A local energy with a node for a sextic-plus-octic potential on the half-line

(a) A particle on the half-line x > 0, with ψ(0) = 0, has H = −d²/dx² + V with V = x⁸/4 − x⁶/4 (ħ²/2m = 1). E₀ < E₁ < … are its levels. Bound the excited level E₁.
(b) As in (a), with V = x⁸/4 − x⁶/2.

Bounds are rounded outwards (lower ones down, upper ones up). Gaps and percentages come from the rounded numbers as printed.

(a) Writing ψ = xf(x) makes f a radial function in 3 dimensions, with ∇²f = f″ + 2f′/x and weight x².

Let ξ = P exp(−∫W dx) have one node in x > 0. States that vanish at ξ's node form a subspace of codimension one, on which Barta's argument works on each side, so E₁ ≥ inf U with U = Hξ/ξ = V + div W − W² + (2WP′ − ∇²P)/P and div W = W′ + 2W/x. W is chosen to cancel the pole, and primes mean d/dx.

Take P = x² − 1 and W = 3x/2. Then
  2WP′ − ∇²P = 6x² − 6 = 6(x² − 1)
  V + div W − W² = x⁸/4 − x⁶/4 − 9x²/4 + 9/2
  U = x⁸/4 − x⁶/4 − 9x²/4 + 21/2
  U − 37/5 = x⁸/4 − x⁶/4 − 9x²/4 + 31/10 = x²(x² − 3/2)²(x²/4 + 1/2) + (15/16)(x² − 9/5)² + 1/16 ≥ 0
so E₁ ≥ 37/5 = 7.4.

Take P = x² − 5/6 and W = 8x³/15 + 61x/45. Then
  2WP′ − ∇²P = 32x⁴/15 + 244x²/45 − 6 = (32x²/15 + 36/5)(x² − 5/6)
  V + div W − W² = x⁸/4 − 481x⁶/900 − 976x⁴/675 + 1679x²/2025 + 61/15
  U = x⁸/4 − 481x⁶/900 − 976x⁴/675 + 5999x²/2025 + 169/15
  U − 4327/400 = (x² − 7/3)²(x⁴/4 + 569x²/900 + 14/225) + (73/900)(x² − 7/6)² ≥ 0
so E₁ ≥ 4327/400 > 10.81.

Upper bound. The eigenvalues of H on any two-dimensional subspace, its Ritz values, lie above E₀ and E₁ in turn. Take φ = e^(−5x²/4) and the orthogonal χ = (x² − 3/5)φ. Matrix elements are taken as (g, Hh) = ∫(g′h′ + Vgh). Averaging over the normalized φ², ⟨xⁿ⁺²⟩/⟨xⁿ⟩ = (n + 3)/5, so ⟨x²⟩ = 3/5, ⟨x⁴⟩ = 3/5, ⟨x⁶⟩ = 21/25, ⟨x⁸⟩ = 189/125, ⟨x¹⁰⟩ = 2079/625 and ⟨x¹²⟩ = 27027/3125. Then
  (φ, Hφ) = ⟨x⁸/4 − x⁶/4 + 25x²/4⟩ = 189/500 − 21/100 + 15/4 = 1959/500
  (φ, Hχ) = ⟨x¹⁰/4 − 2x⁸/5 + 3x⁶/20 + 25x⁴/4 − 35x²/4⟩ = 2079/2500 − 378/625 + 63/500 + 15/4 − 21/4 = −717/625
  (χ, Hχ) = ⟨x¹²/4 − 11x¹⁰/20 + 39x⁸/100 + 154x⁶/25 − 35x⁴/2 + 49x²/4⟩ = 27027/12500 − 22869/12500 + 7371/12500 + 3234/625 − 21/2 + 147/20 = 18417/6250
  ‖χ‖² = ⟨x⁴ − 6x²/5 + 9/25⟩ = 3/5 − 18/25 + 9/25 = 6/25
The Ritz values solve (E − 1959/500)(E − 6139/500) = 171363/31250, so E₀ ≤ 4049/500 − √((209/50)² + 171363/31250) < 3.31 and E₁ ≤ 4049/500 + √((209/50)² + 171363/31250) < 12.89.

So 10.81 ≤ E₁ ≤ 12.89, a gap of 24% of the spacing E₁ − E₀ (8.74). Numerically (uncertified) E₁ ≈ 11.889. On the same scale the lower bounds 7.40 and 10.81 miss it by 51% and 12%, and the upper by 11%.

(b) Take P = x² − 1 and W = 3x/2. Then
  2WP′ − ∇²P = 6x² − 6 = 6(x² − 1)
  V + div W − W² = x⁸/4 − x⁶/2 − 9x²/4 + 9/2
  U = x⁸/4 − x⁶/2 − 9x²/4 + 21/2
  U − 47/8 = x⁸/4 − x⁶/2 − 9x²/4 + 37/8 = (x² − 2)²(x⁴/4 + x²/2 + 7/8) + (1/8)(x² − 3)² ≥ 0
so E₁ ≥ 47/8 > 5.87.

Take P = x² − 1 and W = 2x³/5 + 11x/10. Then
  2WP′ − ∇²P = 8x⁴/5 + 22x²/5 − 6 = (8x²/5 + 6)(x² − 1)
  V + div W − W² = x⁸/4 − 33x⁶/50 − 22x⁴/25 + 79x²/100 + 33/10
  U = x⁸/4 − 33x⁶/50 − 22x⁴/25 + 239x²/100 + 93/10
  U − 9 = x²(x² − 7/3)²(x²/4 + 38/75) + (37/300)(x² − 3/2)² + x²/675 + 9/400 ≥ 0
so E₁ ≥ 9.

Take P = x² − 1 and W = 9x³/20 + x + 1/(20x). Then
  2WP′ − ∇²P = 9x⁴/5 + 4x² − 29/5 = (9x²/5 + 29/5)(x² − 1)
  V + div W − W² = x⁸/4 − 281x⁶/400 − 9x⁴/10 + 241x²/200 + 29/10 + 19/(400x²)
  U = x⁸/4 − 281x⁶/400 − 9x⁴/10 + 601x²/200 + 87/10 + 19/(400x²)
  x²(U − 37/4) = x¹⁰/4 − 281x⁸/400 − 9x⁶/10 + 601x⁴/200 − 11x²/20 + 19/400 = (x² − 7/3)²[(931/3600)(x² − 9/49)² + x⁶/4 + 37x⁴/180] + 683x⁴/26460 + x²/126 ≥ 0
so E₁ ≥ 37/4 = 9.25.

Upper bound. Take φ = e^(−5x²/4) and the orthogonal χ = (x² − 3/5)φ. Averaging over the normalized φ², ⟨xⁿ⁺²⟩/⟨xⁿ⟩ = (n + 3)/5, so ⟨x²⟩ = 3/5, ⟨x⁴⟩ = 3/5, ⟨x⁶⟩ = 21/25, ⟨x⁸⟩ = 189/125, ⟨x¹⁰⟩ = 2079/625 and ⟨x¹²⟩ = 27027/3125. Then
  (φ, Hφ) = ⟨x⁸/4 − x⁶/2 + 25x²/4⟩ = 189/500 − 21/50 + 15/4 = 927/250
  (φ, Hχ) = ⟨x¹⁰/4 − 13x⁸/20 + 3x⁶/10 + 25x⁴/4 − 35x²/4⟩ = 2079/2500 − 2457/2500 + 63/250 + 15/4 − 21/4 = −1749/1250
  (χ, Hχ) = ⟨x¹²/4 − 4x¹⁰/5 + 69x⁸/100 + 607x⁶/100 − 35x⁴/2 + 49x²/4⟩ = 27027/12500 − 8316/3125 + 13041/12500 + 12747/2500 − 21/2 + 147/20 = 7791/3125
  ‖χ‖² = ⟨x⁴ − 6x²/5 + 9/25⟩ = 3/5 − 18/25 + 9/25 = 6/25
The Ritz values solve (E − 927/250)(E − 2597/250) = 1019667/125000, so E₀ ≤ 881/125 − √((167/50)² + 1019667/125000) < 2.66 and E₁ ≤ 881/125 + √((167/50)² + 1019667/125000) < 11.45.

So 9.25 ≤ E₁ ≤ 11.45, a gap of 28% of the spacing E₁ − E₀ (7.80). Numerically (uncertified) E₁ ≈ 10.300. On the same scale the lower bounds 5.87, 9.00 and 9.25 miss it by 57%, 17% and 13%, and the upper by 15%.